Bounds on ground-state correlations in the infinite-U Hubbard model on the face-centred cubic lattice at n = 1/3

Spin-½ electrons move on an infinite three-dimensional lattice, and the operators c are projected so that no site is doubly occupied. The bond vectors, in the lattice basis, are (1,0,0), (0,1,0), (0,0,1), (1,0,−1), (1,−1,0), (0,1,−1). Each site has twelve bonds.

  H = −Σ_bonds t T_ij,

with T_ij = Σ_σ (c†_iσ c_jσ + h.c.) and n_i = n_i↑ + n_i↓. Here t = 1. There are n = 1/3 electrons per site, and e is the ground-state energy per site. What can be proved about ⟨S(000)·S(001)⟩ and ⟨T(000,001)⟩, with S_i the spin at i, and about other local means, in any ground state averaged over the translations and point symmetries of H? Sites are named by position, so 100 is the site at (1,0,0).

Bounds and proved ranges are rounded outwards (lower ends down, upper ends up), and a tiny safety margin can shift even round values. Percentages and ratios come from the printed numbers.

Averaging also over spin rotations changes none of the means bounded here. The state's expectation values (moments) have the given density, and obey four more kinds of constraint. Minimizing and maximizing a mean over all symmetric moments that do so is a semidefinite program, whose dual certifies the range.

Positivity: ⟨O†O⟩ ≥ 0 for every O on one bond, and for all linear combinations of the following. Operators are taken from windows: those of radius 0 and 1, counted in bonds, around the sites 002 003 011 012 101 102 110 111 hold 8 and 44 sites. The largest supplies c_i. That of radius 0 supplies S_i; n_i; c†_i c_j; c_i c_j; ñ_i c_j; S_i c_j; S_i S_j; S_i c_l; ñ_i c_l. Here a pair i, j is a bond; l is two bonds from i; ñ_i = n_i − 2/3. Adjoints and all spin components are included. Positivity is also imposed for all O on the sites 010 011 100 101 110. These involve 450 moments and give e ≥ −2.009.

Energy: a ground state lies below every trial state. Uncorrelated sites, filled at random, have energy 0. A Fermi sea with one fixed spin direction on each site (a net spin of 0.17 per site) gives e ≤ −1.348. Separate rods holding 13/24 of the bonds, in matrix-product states of bond dimension 50, give e ≤ −1.250. So the moments' energy is held below −1.348.

Stationarity: ⟨[H, O]⟩ = 0 for every number-conserving O. A search among O of low degree gave no independent equations with no new moments.

Stability: the state is a ground state of H − μN for some chemical potential μ, so ⟨O†[H − μN, O]⟩ ≥ 0. This is imposed for linear combinations of one-site operators from the window of radius 0. Since μ is unknown, they have to conserve N. For Hermitian O it is the sum rule ⟨[O, [H, O]]⟩ ≥ 0:
  O = n(000) gives 12⟨T(000,001)⟩ ≥ 0.

The table has the proved ranges as constraints are added, and then as some are weakened again.
constraints | ⟨S(000)·S(001)⟩ | ⟨T(000,001)⟩ | seconds
single bonds and energy | −0.166 to 0.056 | 0.224 to 0.667 | <0.1
positivity and energy | −0.058 to 0.049 | 0.224 to 0.335 | 7
+ stationarity | −0.058 to 0.049 | 0.224 to 0.335 | 7
+ stability | −0.058 to 0.049 | 0.224 to 0.335 | 7
no energy ceiling | −0.069 to 0.084 | −0.001 to 0.335 | 7
no energy ceiling and no stability | −0.069 to 0.084 | −0.220 to 0.335 | 7
For ⟨S(000)·S(001)⟩, stationarity leaves the range as it is. With no ceiling it is 1.4 times as wide. For ⟨T(000,001)⟩, stationarity leaves the range as it is. With no ceiling it is 3.0 times as wide, and there stability cuts 39% of the range.

With all constraints, the proved ranges are these, beside uncertified values.
mean | bonds apart | proved range | best trial state
⟨T(000,001)⟩ | 1 | 0.224 to 0.335 | 0.225
⟨T(001,110)⟩ | 2 | −0.218 to 0.358 | −0.003
⟨T(002,010)⟩ | 2 | −0.163 to 0.151 | −0.042
⟨S(000)·S(001)⟩ | 1 | −0.058 to 0.049 | 0.025
⟨S(002)·S(010)⟩ | 2 | −0.098 to 0.056 | 0.028
⟨S(001)·S(110)⟩ | 2 | −0.190 to 0.063 | 0.028
⟨n(000) n(001)⟩ | 1 | 0.047 to 0.211 | 0.098
⟨n(002) n(010)⟩ | 2 | 0.013 to 0.234 | 0.111
⟨n(001) n(110)⟩ | 2 | 0.000 to 0.273 | 0.111

The sign of the spin correlation is left open for ⟨S(000)·S(001)⟩, ⟨S(002)·S(010)⟩ and ⟨S(001)·S(110)⟩. The energy itself is known to 49% of the 1.348 gained over the uncorrelated sites: −2.009 ≤ e ≤ −1.348.